Pair binding on the complete graph on 6 sites in the repulsive Hubbard model, over a range of U

The six sites have one orbital each, and the 15 bonds are 1–2–3–4–5–6, 1–3, 1–4, 1–5, 1–6, 2–4, 2–5, 2–6, 3–5, 3–6 and 4–6. The Hamiltonian is H = −t Σ hᵢⱼ + U Σ nᵢ↑nᵢ↓, where hᵢⱼ = Σσ (c†ᵢσ cⱼσ + h.c.) hops along a bond. Here t = 1, so energies are in units of t.

E(N) is the lowest energy of this finite model with N electrons, and Δ = E(6) + E(4) − 2E(5) is negative when a pair binds. What is its sign throughout 6 ≤ U ≤ 16?

Lower bounds are rounded down, and intervals where Δ's sign is proved are rounded inwards. Percentages come from the printed intervals.

The one-electron levels are −5 and 1 (five times), so five free electrons leave an open shell, with three in the five orbitals at 1. Values on a grid prove nothing in between, but each E is a minimum of functions linear in U, and so is concave. It therefore lies above the chord through any two lower bounds, between their points, and below the straight line ⟨H(U)⟩ of any one trial state, whose slope is that state's number of doubly occupied sites. The lower bounds below come from verified Cholesky factorizations (the numbers of multiplets are 225 for N = 4, 300 for N = 5 and 400 for N = 6; 0.3 s in all), and the lines from the lowest state at each point, rounded upwards.

U | E(4) ≥ | line above E(4) | E(5) ≥ | line above E(5) | E(6) ≥ | line above E(6)
6 | −6.1949 | −7.2561 + 0.1769U | −4.5317 | −5.9528 + 0.2369U | −2.9470 | −4.6875 + 0.2902U
8 | −5.8862 | −6.9616 + 0.1345U | −4.1244 | −5.5202 + 0.1745U | −2.4493 | −4.1498 + 0.2126U
10 | −5.6486 | −6.697 + 0.1049U | −3.8205 | −5.1406 + 0.1321U | −2.0803 | −3.6772 + 0.1597U
12 | −5.4613 | −6.4647 + 0.0837U | −3.5877 | −4.8173 + 0.1025U | −1.7999 | −3.2751 + 0.123U
16 | −5.1867 | −6.0867 + 0.0563U | −3.2584 | −4.3138 + 0.066U | −1.4078 | −2.6533 + 0.0779U

The lines above the mean of E(4) and E(6) from U = 12 and 16 meet at U ≈ 13.790, at a height of −3.4447. The rival chord, under E(5), is at −3.4403 there and clears both ends too, so Δ < 0 on that whole interval. The points were chosen one at a time, each near the middle of a long stretch that was still open. Using every interval's chords and the lines from its two ends, they decide this much:

point added | proved | share of the range left open
6 and 16 | Δ < 0 on (6, 6.36) and (15.37, 16) | 90%
12 | Δ < 0 on (6, 6.5) and (11.23, 16) | 47%
8 | Δ < 0 on (6, 9.08) and (10.64, 16) | 16%
10 | Δ < 0 on (6, 16) | 0%

Repulsion alone thus binds a pair here: at U = 10, two copies of the cluster gain at least 0.0872 (in units of t) by holding 4 and 6 electrons instead of 5 each.